3-state Potts model on the 1/5-depleted square lattice, with J₁, J₁′, J₂, J₂′ and J₃′

The infinite 1/5-depleted square lattice consists of the integer points (x, y) with x + 2y not divisible by 5, with metric R² = x² + y². Each site has one of 3 colours s, and H = Σ J δ(sᵢ, sⱼ), counting each pair once, with couplings labelled by symmetry class.

class | R² | example | pairs per site
1 | 1 | (1,0) to (2,0) | 1
1′ | 1 | (0,1) to (1,1) | 1/2
2 | 2 | (1,0) to (0,1), ends share no class-1 neighbours | 1
2′ | 2 | (1,0) to (2,1), ends share 2 class-1 neighbours | 1/2
3′ | 4 | (−1,0) to (1,0), no site at its midpoint | 1/2

Bound the ground-state energy per site, E₀, for (J₁, J₁′, J₂, J₂′, J₃′) = (4, −3, −1, 1, 1), (4, 2, −2, 3, 4), (5, 1, 3, 1, 1) and (8, 8, 5, 5, −6).

With spatial averages P = ⟨δ(sᵢ, sⱼ)⟩, the energy per site is E = J₁P₁ + (1/2)J₁′P₁′ + J₂P₂ + (1/2)J₂′P₂′ + (1/2)J₃′P₃′. An inequality that holds in every state of a small cluster can be averaged over all the cluster's symmetry images. That makes it a linear constraint on these moments in any configuration, periodic or not. Below, a, b, c, … are the values on a cluster's sites, in order, and brackets give the classes of their pairs. Each step adds a constraint that the last optimum violates, and minimizes E again. The steps were picked from a wider search, with the final certificate known.

For (4, −3, −1, 1, 1), E = 4P₁ − (3/2)P₁′ − P₂ + (1/2)P₂′ + (1/2)P₃′. Term by term, E ≥ −5/2 at the moments (P₁, P₁′, P₂, P₂′, P₃′) = (0, 1, 1, 0, 0).
On the right triangle a (1,0), b (0,1), c (1,1) [ac in class 1; bc in 1′; ab in 2], weights 1, −1, 1 give ⟨Σ N²⟩ = 3 + 2P₁ − 2P₁′ − 2P₂ ≥ 1, or L₁ = 1 + P₁ − P₁′ − P₂ ≥ 0. Here N is the total weight of the sites of one colour, and 3 integers with a given sum have the least Σ N² when as equal as possible. It was −1 at the last optimum; now linear programming gives E ≥ −3/2 at (0, 1, 0, 0, 0).
On the square a (1,0), b (2,0), c (1,1), d (2,1) [ab, ac, bd, cd in 1; ad, bc in 2′], unit weights give ⟨Σ N²⟩ = 4 + 8P₁ + 4P₂′ ≥ 4+1+1, or L₂ = −1 + 4P₁ + 2P₂′ ≥ 0. It was −1; now E ≥ −5/4 at (0, 1, 0, 1/2, 0).
On the square a (0,−1), b (−1,0), c (1,0), d (0,1) [ab, ac, bd, cd in 2; ad, bc in 3′], unit weights give ⟨Σ N²⟩ = 4 + 8P₂ + 4P₃′ ≥ 4+1+1, or L₃ = −1 + 4P₂ + 2P₃′ ≥ 0. It was −1; now E ≥ −9/8 at (0, 3/4, 1/4, 1/2, 0).
The certificate is E + 9/8 = (3/2)L₁ + (1/4)L₂ + (1/8)L₃ + (3/2)P₁ + (1/4)P₃′, in which no term is negative. From above, a search of periodic cells suggests colour 1 at (1,−1), (1,0), (0,2), (0,3); colour 2 at (−1,0), (2,0), (3,0), (0,1), (1,1), (2,2); otherwise colour 3, with periods (4,−2), (2,4) (16-site cell). Per cell 0 of 16, 6 of 8, 4 of 16, 4 of 8 and 0 of 8 pairs are alike, which matches the optimum, so E₀ = −9/8.
Relative to the ordering energy (a uniformly random configuration’s energy minus this one’s), 5/6 + 9/8 = 47/24, the gap went 70%, 19%, 6.4%, 0, and dropping one constraint reopens it to 57% (L₁), 13% (L₂) or 6.4% (L₃). For general couplings the multipliers are −J₁′/2 on L₁, J₂′/4 on L₂, (2J₂ − J₁′)/8 on L₃, (2J₁ + J₁′ − 2J₂′)/2 on P₁ and (J₁′ − 2J₂ + 2J₃′)/4 on P₃′. Varying J₂ alone, the proof holds for −3/2 ≤ J₂ ≤ −1/2. Below −3/2 the structure is beaten by colour 1 where 2x − y ≡ 1, 9, 12, 13 mod 15; colour 2 for 4, 7, 8, 11; otherwise colour 3 (12-site cell), with moments (0, 1/2, 1/2, 1/2, 0). Above −1/2 it is beaten by colour 1 where 3x + y ≡ 2, 3 mod 10; colour 2 for 7, 8; otherwise colour 3 (8-site cell), with moments (0, 1, 0, 1/2, 1/2).

For (4, 2, −2, 3, 4), E = 4P₁ + P₁′ − 2P₂ + (3/2)P₂′ + 2P₃′. With L₁ to L₃, E ≥ −5/4 at (0, 0, 1, 1/2, 0).
On (−1,0), (1,0), (0,1) [ac, bc in 2; ab in 3′], weights 1, 1, −1 give ⟨Σ N²⟩ = 3 − 4P₂ + 2P₃′ ≥ 1, or L₄ = 1 − 2P₂ + P₃′ ≥ 0. It was −1; now E ≥ −1/4 at (0, 0, 1/2, 1/2, 0).
The certificate is E + 1/4 = (3/4)L₂ + L₄ + P₁ + P₁′ + P₃′. Take colour 1 where x + y ≡ 0 mod 3; colour 2 for 1; otherwise colour 3 (12-site cell). Per cell 0 of 12, 0 of 6, 6 of 12, 3 of 6 and 0 of 6 pairs are alike, which matches the optimum, so E₀ = −1/4.
Relative to the ordering energy, 13/6 + 1/4 = 29/12, the gap went 41%, 0, and dropping one constraint reopens it to 31% (L₂) or 41% (L₄). As P₂′ = 1/2 + (1/2)L₂ − 2P₁, any configuration within ε of E₀ has 1/2 − 2ε ≤ P₂′ ≤ 1/2 + (2/3)ε.

For (5, 1, 3, 1, 1), E = 5P₁ + (1/2)P₁′ + 3P₂ + (1/2)P₂′ + (1/2)P₃′. With L₁ to L₄, E ≥ 1/2 at (0, 0, 0, 1/2, 1/2).
The certificate is E − 1/2 = (1/4)L₂ + (1/4)L₃ + 4P₁ + (1/2)P₁′ + 2P₂. Take colour 1 where 2x − y ≡ 1, 4, 8, 12 mod 15; colour 2 for 2, 6, 9, 13; otherwise colour 3 (12-site cell). Per cell 0 of 12, 0 of 6, 0 of 12, 3 of 6 and 3 of 6 pairs are alike, which matches the optimum, so E₀ = 1/2.
Relative to the ordering energy, 19/6 − 1/2 = 8/3, dropping one constraint reopens the gap to 9.4% (L₂) or 9.4% (L₃). The simpler choice of colour 1 where 3x + y ≡ 2, 3 mod 10; colour 2 for 7, 8; otherwise colour 3 (8-site cell) has moments (0, 1, 0, 1/2, 1/2), so the certificate's nonzero term is P₁′ = 1, and it lies (1/2)·1 = 1/2 above the lower bound.

For (8, 8, 5, 5, −6), E = 8P₁ + 4P₁′ + 5P₂ + (5/2)P₂′ − 3P₃′. With L₁ to L₄, E ≥ −7/4 at (0, 0, 0, 1/2, 1).
On a (1,0), b (2,0), c (0,1), d (1,1), e (2,1), f (0,2), g (2,2), with [ab] for δ(a, b), add these lines, whose means follow the arrows:
  2[cf] + [ad] + [de] → 4P₁
  2[cd] + [eg] → 3P₁′
  2[df] + [ac] → 3P₂
  [ae] − [bd] → 0, in class 2′
  −2[fg] → −2P₃′
  [ce] − [bg] → 0, in a further class 3, with R² = 4
  [ag] − [bc] → 0, in a further class 4″, with R² = 5
Over 3⁷ states the least sum is −1, so L₅ = 1 + 4P₁ + 3P₁′ + 3P₂ − 2P₃′ ≥ 0. It was −1; now E ≥ −1 at (1/4, 0, 0, 0, 1).
The certificate is E + 1 = (5/4)L₂ + (3/4)L₅ + (7/4)P₁′ + (11/4)P₂ + (3/2)(1 − P₃′). Take colour 1 at (0,−1), (0,1), (2,1), (0,3); colour 2 at (1,−1), (3,0), (−1,1), (1,1), (3,2), (1,3); otherwise colour 3, with periods (4,−2), (2,4) (16-site cell). Per cell 4 of 16, 0 of 8, 0 of 16, 0 of 8 and 8 of 8 pairs are alike, which matches the optimum, so E₀ = −1.
Relative to the ordering energy, 11/2 + 1 = 13/2, the gap went 12%, 0, and dropping one constraint reopens it to 10% (L₂) or 12% (L₅). For general couplings the multipliers are J₂′/4 on L₂, (J₁ − J₂′)/4 on L₅, (2J₁′ + 3J₂′ − 3J₁)/4 on P₁′, (4J₂ + 3J₂′ − 3J₁)/4 on P₂ and (J₂′ − J₁ − J₃′)/2 on (1 − P₃′). Varying J₂′ alone, the proof holds for 8/3 ≤ J₂′ ≤ 8.

The searches whose results were kept took 0.2 s.